Three lower bounds compared for a quadratic-plus-sextic potential in two dimensions

(a) A particle in two dimensions has H = −∇² + V with V = 2r⁶ + r²/2 (ħ²/2m = 1). E₀ is its lowest energy. Bound E₀ by a solvable potential, by a factorization and by Temple's inequality.
(b) E₀ is its lowest energy with angular momentum ℓ = 1. The rest is as in (a).

Bounds are rounded outwards (lower ones down, upper ones up). Gaps, percentages and ratios of misses come from the rounded numbers as printed.

(a) The ground state has no node, so work among radial states. Here ∇²ψ = ψ″ + ψ′/r, with weight r.

The harmonic potential V₀ = 9r²/4 has levels eₙ = (3/2)(4n + 2). Since
  V − V₀ + 2/3 = 2r⁶ − 7r²/4 + 2/3 = 2r²(r² − 1/2)² + 2(r² − 9/16)² + 13/384 ≥ 0
min–max gives E₀ ≥ 3 − 2/3 = 7/3.

For real W(r), integrating ‖ψ′ + Wψ‖² by parts gives H = A†A + U, with A = d/dr + W and U = V + div W − W², where div W = W′ + W/r (it is enough to treat ψ that vanish near r = 0). As A†A ≥ 0, E₀ ≥ inf U, and a number lies under U if the difference can be written with no negative term. With W = kr³ + br² + ar, U = (2 − k²)r⁶ − 2bkr⁵ − (2ak + b²)r⁴ − 2abr³ + (−a² + 4k + 1/2)r² + 3br + 2a, and inf U is largest near a = 1.82, b = −0.624 and k = 1.26. For W = 61r³/50 − 29r²/50 + 9r/5,
  div W = 122r²/25 − 87r/50 + 18/5 and W² = 3721r⁶/2500 − 1769r⁵/1250 + 11821r⁴/2500 − 261r³/125 + 81r²/25
  U = 1279r⁶/2500 + 1769r⁵/1250 − 11821r⁴/2500 + 261r³/125 + 107r²/50 − 87r/50 + 18/5
  U − 327/100 = (r − 1)²[(r − 5/12)²(1279r²/2500 + 42971r/15000 + 1188/625) + 827r²/24000 + 2873r/432000] + 2r³/625 + 33r²/2500 ≥ 0
so E₀ ≥ 327/100 = 3.27.

Let E₁ be the next level in this sector. The harmonic potential V₀ = 9r² has levels eₙ = 3(4n + 2). Since
  V − V₀ + 27/4 = 2r⁶ − 17r²/2 + 27/4 = (r² − 7/6)²(2r² + 5/3) + 3(r² − 11/9)² ≥ 0
min–max gives E₁ ≥ 18 − 27/4 = 45/4. If E₁ ≥ ρ, then (H − E₀)(H − ρ) ≥ 0, so a state of mean energy η < ρ and variance σ² gives Temple's bounds η − σ²/(ρ − η) ≤ E₀ ≤ η.

For ψ = (1 + r²)φ with φ = e^(−2r²), (H − 3)ψ = (2r⁸ + 2r⁶ − 31r⁴/2 + 11r²/2 + 1)φ. Averaging over the normalized φ², ⟨rⁿ⁺²⟩/⟨rⁿ⟩ = (n + 2)/8, so ⟨r²⟩ = 1/4, ⟨r⁴⟩ = 1/8, ⟨r⁶⟩ = 3/32, ⟨r⁸⟩ = 3/32, ⟨r¹⁰⟩ = 15/128, ⟨r¹²⟩ = 45/256, ⟨r¹⁴⟩ = 315/1024 and ⟨r¹⁶⟩ = 315/512. Then
  ‖ψ‖² = ⟨r⁴ + 2r² + 1⟩ = 1/8 + 1/2 + 1 = 13/8
  (ψ, (H − 3)ψ) = ⟨2r¹⁰ + 4r⁸ − 27r⁶/2 − 10r⁴ + 13r²/2 + 1⟩ = 15/64 + 3/8 − 81/64 − 5/4 + 13/8 + 1 = 23/32
  ‖(H − 3)ψ‖² = ⟨4r¹⁶ + 8r¹⁴ − 58r¹² − 40r¹⁰ + 1065r⁸/4 − 333r⁶/2 − 3r⁴/4 + 11r² + 1⟩ = 315/128 + 315/128 − 1305/128 − 75/16 + 3195/128 − 999/64 − 3/32 + 11/4 + 1 = 195/64
so η = 3 + (23/32)/(13/8) = 179/52 and σ² = (195/64)/(13/8) − (23/52)² = 4541/2704. Thus E₀ ≥ 179/52 − (4541/2704)/(45/4 − 179/52) = 5241/1624 > 3.227.

So 3.270 ≤ E₀ ≤ 3.443, a gap of 5.2% of the zero-point energy. Numerically (uncertified) E₀ ≈ 3.3245. On the same scale the lower bounds 2.333, 3.270 and 3.227 miss it by 30%, 1.6% and 2.9%, and the upper by 3.6%. Here the factorization comes 0.0975/0.0545 ≈ 1.8 times closer than Temple's inequality.

(b) Writing ψ = re^(iθ)f(r) makes f a radial function in 4 dimensions, with ∇²f = f″ + 3f′/r and weight r³.

The harmonic potential V₀ = 4r² has levels eₙ = 2(4n + 4). Since
  V − V₀ + 11/6 = 2r⁶ − 7r²/2 + 11/6 = 2r²(r² − 3/4)² + 3(r² − 37/48)² + 13/256 ≥ 0
min–max gives E₀ ≥ 8 − 11/6 = 37/6.

For real W(r), integrating ‖f′ + Wf‖² by parts gives H = A†A + U, with A = d/dr + W and U = V + div W − W², where div W = W′ + 3W/r (it is enough to treat f that vanish near r = 0). With W = br³ + ar, U = (2 − b²)r⁶ − 2abr⁴ + (−a² + 6b + 1/2)r² + 4a, and inf U is largest near a = 1.90 and b = 0.789. For W = 4r³/5 + 19r/10,
  div W = 24r²/5 + 38/5 and W² = 16r⁶/25 + 76r⁴/25 + 361r²/100
  U = 34r⁶/25 − 76r⁴/25 + 169r²/100 + 38/5
  U − 379/50 = 34r⁶/25 − 76r⁴/25 + 169r²/100 + 1/50 = (34/25)r²(r² − 9/8)² + (1/50)(r² − 1)² + 7r²/800 ≥ 0
so E₀ ≥ 379/50 = 7.58.

The harmonic potential V₀ = 9r² has levels eₙ = 3(4n + 4). Since
  V − V₀ + 27/4 = 2r⁶ − 17r²/2 + 27/4 = (r² − 7/6)²(2r² + 5/3) + 3(r² − 11/9)² ≥ 0
min–max gives E₁ ≥ 24 − 27/4 = 69/4.

For f = (1 + r²)φ with φ = e^(−2r²), (H − 8)f = (2r⁸ + 2r⁶ − 31r⁴/2 + 17r²/2)φ. Averaging over the normalized φ², ⟨rⁿ⁺²⟩/⟨rⁿ⟩ = (n + 4)/8, so ⟨r²⟩ = 1/2, ⟨r⁴⟩ = 3/8, ⟨r⁶⟩ = 3/8, ⟨r⁸⟩ = 15/32, ⟨r¹⁰⟩ = 45/64, ⟨r¹²⟩ = 315/256, ⟨r¹⁴⟩ = 315/128 and ⟨r¹⁶⟩ = 2835/512. Then
  ‖f‖² = ⟨r⁴ + 2r² + 1⟩ = 3/8 + 1 + 1 = 19/8
  (f, (H − 8)f) = ⟨2r¹⁰ + 4r⁸ − 27r⁶/2 − 7r⁴ + 17r²/2⟩ = 45/32 + 15/8 − 81/16 − 21/8 + 17/4 = −5/32
  ‖(H − 8)f‖² = ⟨4r¹⁶ + 8r¹⁴ − 58r¹² − 28r¹⁰ + 1097r⁸/4 − 527r⁶/2 + 289r⁴/4⟩ = 2835/128 + 315/16 − 9135/128 − 315/16 + 16455/128 − 1581/16 + 867/32 = 975/128
so η = 8 + (−5/32)/(19/8) = 603/76 and σ² = (975/128)/(19/8) − (5/76)² = 4625/1444. Thus E₀ ≥ 603/76 − (4625/1444)/(69/4 − 603/76) = 2687/354 > 7.59.

So 7.59 ≤ E₀ ≤ 7.94, a gap of 4.5% of the height above the bottom of the well. Numerically (uncertified) E₀ ≈ 7.855. On the same scale the lower bounds 6.16, 7.58 and 7.59 miss it by 22%, 3.5% and 3.4%, and the upper by 1.1%.